Sturmian bounds for Li₂H₃⁸⁺ as a piece of the body-centred cubic lattice

Nuclei 1–5, of charges 1, 3, 1, 3, 1, are fixed at (0,0,0), (1,1,1), (2,0,2), (3,1,1) and (4,2,2), in units of 0.6/√3. An electron in ℝ³, at distances r₁, …, r₅ from them, has H = −½Δ − 1/r₁ − 3/r₂ − 1/r₃ − 3/r₄ − 1/r₅ in atomic units. We enclose its ground energy E.

Bounds are rounded outwards (lower ones down, upper ones up), and the ratios Mv/v up for E's lower bound and down for its upper one. Gaps and percentages of −E come from the printed bounds.

The point group C₂ makes the sites within {1,5} and {2,4} equivalent. The table gives the distances Rᵢⱼ, the potential of the other charges Zⱼ, and ⟨H⟩ (rounded up) in each nucleus's own 1s orbital. Distances, overlaps and matrices are shown rounded, but used unrounded.
site | to 1 | to 2 | to 3 | to 4 | to 5 | Σ Zⱼ/Rᵢⱼ | 1s energy
1 | 0 | 0.6 | 0.980 | 1.15 | 1.70 | 9.22 | −6.40
2 | 0.6 | 0 | 0.6 | 0.693 | 1.15 | 8.53 | −12.5
3 | 0.980 | 0.6 | 0 | 0.6 | 0.980 | 12.0 | −7.15
Site 2 gives E ≤ −12.5, and merging all 9 units of charge gives E ≥ −40.5.

In the inner product of −½Δ + k²/2, k/rᵢ = Σₙ Pᵢₙ/n, where Pᵢₙ projects on the n² Sturmians of shell n about site i (hydrogen orbitals, all with exponent k). So H ≥ −k²/2 exactly when K = Σ ZᵢPᵢₙ/n is at most k (Birman–Schwinger). Past shell N, replacing 1/n by 1/(N+1) raises K and gives a lower bound on E, while replacing it by 0 gives an upper bound. As Σₙ Pᵢₙ = 1, either leaves a finite matrix.

For N = 1, K ≤ 4.5 + ½Σ ZᵢPᵢ₁, and that sum's nonzero eigenvalues are those of Mᵢⱼ = S(Rᵢⱼ)Zⱼ, with the overlap S(R) = (1+kR)e^(−kR). For a positive v, the top one lies between the least and greatest (Mv)ᵢ/vᵢ (Collatz–Wielandt). At k = 6.2, S(0.6) = 0.114, S(0.693) = 0.072, S(0.980) = 0.016, S(1.15) = 0.0065 and the rest are under 0.0005. Here are M, with its columns summed over equivalent sites, and a v:
M | 1,5 | 2,4 | 3 | v | Mv/v
1 | 1.000 | 0.363 | 0.016 | 1 | 1.743
2 | 0.121 | 3.217 | 0.114 | 2 | 3.335
3 | 0.033 | 0.686 | 1 | 1 | 2.406
So K ≤ 4.5 + 3.335/2 ≤ 6.2, and E ≥ −19.22.
For the upper bound, K ≥ Σ ZᵢPᵢ₁. At k = 4, S(0.6) = 0.308, S(0.693) = 0.236, S(0.980) = 0.098, S(1.15) = 0.056 and S(1.70) = 0.0088. Here are M, with its columns summed over equivalent sites, and a v:
M | 1,5 | 2,4 | 3 | v | Mv/v
1 | 1.009 | 1.095 | 0.098 | 3 | 4.091
2 | 0.365 | 3.708 | 0.308 | 8 | 4.037
3 | 0.195 | 1.851 | 1 | 5 | 4.078
So K reaches 4.037 ≥ 4, and E ≤ −8.

More shells, with k tuned, give these bounds in interval arithmetic. Only functions invariant under C₂ are needed, as the ground state is positive.
N | functions | tail 9/(N+1) | lower | upper | gap/(−E) | time
1 | 3 | 9/2 | −18.9 | −8.1 | 77% | 10 ms
2 | 13 | 3 | −15.1 | −11.3 | 27% | 10 ms
3 | 36 | 9/4 | −14.4 | −13.0 | 10% | 10 ms
4 | 76 | 9/5 | −14.16 | −13.65 | 3.6% | 20 ms
6 | 229 | 9/7 | −14.05 | −13.89 | 1.1% | 50 ms
8 | 512 | 1 | −14.021 | −13.949 | 0.52% | 0.2 s
12 | 1628 | 9/13 | −14.004 | −13.978 | 0.19% | 2.4 s
From N = 8 to 12 the gap falls like N^−2.5. The upper bound passes site 2's −12.5 by N = 3. An uncertified Ritz calculation in 269 Gaussians gives −13.994.

A cut only misprices the weight beyond it. Here, uncertified, are the N = 12 trial state's weights ⟨Pᵢₙ⟩ in percent, the Gaussians' ⟨1/rᵢ⟩ = −∂E/∂Zᵢ, and the same derivative of the N = 2 lower bound.
site | n=1 | 2 | 3 | 4 | 5 | n>5 | ⟨1/rᵢ⟩ | at N=2
1 | 3.4 | 18.4 | 34.8 | 24.3 | 8.7 | 10.4 | 1.23 | 1.60
2 | 47.2 | 29.2 | 15.4 | 4.0 | 1.6 | 2.6 | 2.53 | 3.03
3 | 17.7 | 45.3 | 27.5 | 3.1 | 2.4 | 4.0 | 1.89 | 2.02
So ⟨−½Δ⟩ ≈ −13.99 + 2×1.23 + 6×2.53 + 1.89 ≈ 5.5. Cutting only some sites from 8 shells to 2 drops the lower bound from −14.03 to −14.46 for {1,5} (3.1% of −E), −14.35 for {2,4} (2.3%) and −14.09 for {3} (0.43%).

Multiplying every length by t, at N = 8, with the nuclear repulsion U ≥ 40.84/t:
t | E | gap/(−E) | E + U at least
0.25 | [−27.968, −27.947] | 0.075% | 135
0.5 | [−20.655, −20.621] | 0.16% | 61.0
0.75 | [−16.596, −16.545] | 0.31% | 37.8
1 | [−14.021, −13.949] | 0.52% | 26.8
1.25 | [−12.249, −12.149] | 0.82% | 20.4
1.5 | [−10.97, −10.83] | 1.3% | 16.2
2 | [−9.28, −9.04] | 2.7% | 11.1
E rises with t (Lieb–Simon), so each row's lower bound holds out to the next, starting from −40.5 at t = 0. That keeps E + U above Li²⁺'s −4.5 for all t ≤ 2.